A moment bootstrap for the infinite-U Hubbard model on a chain with four-rings and four sites per cell at n = 1/2

Spin-½ electrons move on an infinite one-dimensional lattice with sites A, B, C and D in each cell, and the operators c are projected so that no site is doubly occupied. Each cell's bonds, with the far end's cell offset in brackets, are of four types:
  α: A–B
  β: B–D
  γ: C–D
  δ: A–B(1), B–A(1)
Coordination numbers are 3 for A, 4 for B, 1 for C, and 2 for D.

  H = −Σ_bonds t T_ij,

with T_ij = Σ_σ (c†_iσ c_jσ + h.c.) and n_i = n_i↑ + n_i↓. Here t = 1. There are n = 1/2 electrons per site, or 2 per cell, and e is the ground-state energy per site. Which families of operators raise the lower bound on e most?

Bounds on e are rounded outwards (lower ones down, upper ones up), and a tiny safety margin can shift even round values. Gaps and percentages come from the rounded bounds.

For any operators O_a, the matrix ⟨O_a† O_b⟩ is positive semidefinite. The expectation values (moments) of a ground state averaged over the symmetries of H obey this. So the least energy of all symmetric moments that do, and that have the given density, is a lower bound, which a sum of squares certifies. Sites are named by position, so B1 is site B of cell 1. The equations of motion
  [c↑(A1), H] = −[c↑(B0) + c↑(B1) + c↑(B2)] + 0.5 n(A1) [c↑(B0) + c↑(B1) + c↑(B2)] − (S(A1)·σ [c(B0) + c(B1) + c(B2)])↑,
  [c↑(B1), H] = −[c↑(A0) + c↑(A1) + c↑(D1) + c↑(A2)] + 0.5 n(B1) [c↑(A0) + c↑(A1) + c↑(D1) + c↑(A2)] − (S(B1)·σ [c(A0) + c(A1) + c(D1) + c(A2)])↑,
  [c↑(C0), H] = −c↑(D0) + 0.5 n(C0) c↑(D0) − (S(C0)·σ c(D0))↑
suggest which O to try, with S_i the spin at i and σ the Pauli matrices.

Positive density matrices on single bonds, kept throughout, give e ≥ −1.2501. At that optimum the amplitudes g = ⟨c†_i↑ c_j↑⟩ around site B have Σg² = 4 × 0.250² ≈ 0.250, above Pauli's limit ⟨n↑⟩(1 − ⟨n↑⟩) = 0.24995 × 0.75005 ≈ 0.187. Operators are taken from windows: those of radius 0 to 5, counted in bonds, around the site D0 hold 1, 3, 6, 10, 18 and 26 sites. Taking as O every c_i and c†_i in the largest window gives −0.8720. That optimum has Σg² = 0.141² + 0.194² + 2 × 0.148² ≈ 0.101. The site is empty, spin up or spin down with probabilities 0.436, 0.282 and 0.282, and Cauchy–Schwarz limits Σg² to 0.436 × 0.282 ≈ 0.123. With windows of radius 0, 1, 2, 3 and 5 this bound is −1.2501, −1.2501, −0.9796, −0.9118 and −0.8720.

Upper bounds come from trial states. Uncorrelated sites, filled at random, have energy 0. A Fermi sea with one fixed spin direction on each site (a net spin of 0.25 per site) gives e ≤ −0.6651. Matrix-product states of bond dimension 16, 40 and 100 give e ≤ −0.6913, −0.7026 and −0.7041. A gap is the distance from a lower bound to −0.7041, relative to the energy 0.7041 gained over the uncorrelated sites.

Each round now tries every remaining family and keeps the best. One-site operators fill the window of radius 3, and the others that of radius 2, which has 5 bonds. Here a pair i, j is a bond; a triple i, j, k is any three connected sites; l is two bonds from i; ñ_i = n_i − 2/3. Adjoints and all spin components are included. The 5-site ρ is the density matrix of the sites A0 B0 C0 D0 A1. A ground state also has ⟨[H, O]⟩ = 0, which is tried for number-conserving O of low degree whose equation needs no new moments. Trials above a size limit were skipped. Each entry is the rise of the rounded lower bound, in percent of the distance 0.1679 from −0.8720 to the upper bound, and 0 stands for anything under 0.05.
family | new moments at first | round 1 | round 2 | round 3 | round 4 | round 5 | round 6
{n_i, S_i, c†_i c_j} | 98 | 44.5 | 0.8 | 0.1 | 0 | 0 | 0
c_i c_j | 14 | 2.9 | 0.8 | 0 | 0 | 0 | 0
ñ_i c_j | 139 | 42.5 | 5.8 | 1.5 | not tried | not tried | not tried
S_i c_j | 152 | 61.7 | kept | kept | kept | kept | kept
S_i S_j | 16 | 0 | 0 | 0 | 0 | 0 | 0
c†_i c_j c_k | 616 | 31.4 | 8.9 | kept | kept | kept | kept
ñ_i ñ_j c_k | 334 | 11.7 | 1.9 | 1.3 | not tried | not tried | not tried
c_i c_j c_k | 122 | 0 | 0 | 1.1 | 0.4 | 0.4 | kept
ñ_i c_l | 168 | 1.1 | 0.8 | 1.1 | not tried | not tried | not tried
S_i c_l | 200 | 5.1 | 2.9 | 1.8 | kept | kept | kept
5-site ρ | 583 | 30.3 | 3.4 | 1.1 | 0.4 | kept | kept
⟨[H, O]⟩ = 0 | 0 | no equations | 0.5 | 0.4 | 0.3 | 0.2 | 0.2
Once c†_i c_j c_k is in, the gain from c_i c_j c_k grows from 0% to 1.1%. Once S_i c_j is in, the gain from ⟨[H, O]⟩ = 0 grows from 0% to 0.5%. Most of what {n_i, S_i, c†_i c_j} offered in round 1 is also supplied by S_i c_j. Most of what ñ_i c_j offered in round 1 is also supplied by S_i c_j.

In the ladder each row adds to those above it. The last columns are some uncertified means at one optimum. Sums and limits use their unrounded values.
added | moments | largest matrix | seconds for this solve alone | lower bound | gap | T_ij on α | T_ij on β | T_ij on γ | T_ij on δ | S_i·S_j on β | Σg² | its Cauchy–Schwarz limit
bonds only | 16 | 2 | <0.1 | −1.2501 | 78% | 1.000 | 1.000 | 1.000 | 1.000 | 0.000 | 0.250 | 0.125
c_i | 73 | 26 | <0.1 | −0.8720 | 24% | 0.564 | 0.778 | 0.963 | 0.591 | −0.043 | 0.101 | 0.123
S_i c_j | 225 | 36 | 0.1 | −0.7684 | 9.1% | 0.557 | 0.433 | 0.903 | 0.591 | −0.017 | 0.075 | 0.125
c†_i c_j c_k | 846 | 78 | 1 | −0.7535 | 7.0% | 0.541 | 0.407 | 0.902 | 0.582 | −0.017 | 0.071 | 0.125
S_i c_l | 1080 | 92 | 2 | −0.7504 | 6.6% | 0.534 | 0.400 | 0.906 | 0.581 | −0.029 | 0.070 | 0.125
5-site ρ | 1416 | 92 | 3 | −0.7497 | 6.5% | 0.530 | 0.397 | 0.907 | 0.582 | −0.030 | 0.070 | 0.125
c_i c_j c_k | 1416 | 92 | 3 | −0.7491 | 6.4% | 0.529 | 0.397 | 0.907 | 0.582 | −0.029 | 0.070 | 0.125
⟨[H, O]⟩ = 0 | 1416 | 92 | 4 | −0.7487 | 6.3% | 0.532 | 0.370 | 0.918 | 0.587 | −0.031 | 0.069 | 0.125

From the bound −0.7487 after round 6, leaving out c_i costs 0.0491; S_i c_j costs 0.0089; c†_i c_j c_k costs 0.0078; S_i c_l costs 0.0014; 5-site ρ costs 0.0006; c_i c_j c_k costs 0.0006; ⟨[H, O]⟩ = 0 costs 0.0004.

The gap 0.0446 of the best bound splits among the terms of H by the difference of their uncertified means:
term | coefficient per site | mean in the bound | in the best trial state | part of the gap
T_ij on α bonds | −0.25 | 0.5321 | 0.5521 | −0.005
T_ij on β bonds | −0.25 | 0.3704 | 0.4076 | −0.009
T_ij on γ bonds | −0.25 | 0.9182 | 0.8982 | 0.005
T_ij on δ bonds | −0.5 | 0.5870 | 0.4795 | 0.054

Result: −0.7487 ≤ e ≤ −0.7041, a gap of 6.3%. The best mean-field energy found, −0.6651, is too high by 0.0390 to 0.0836.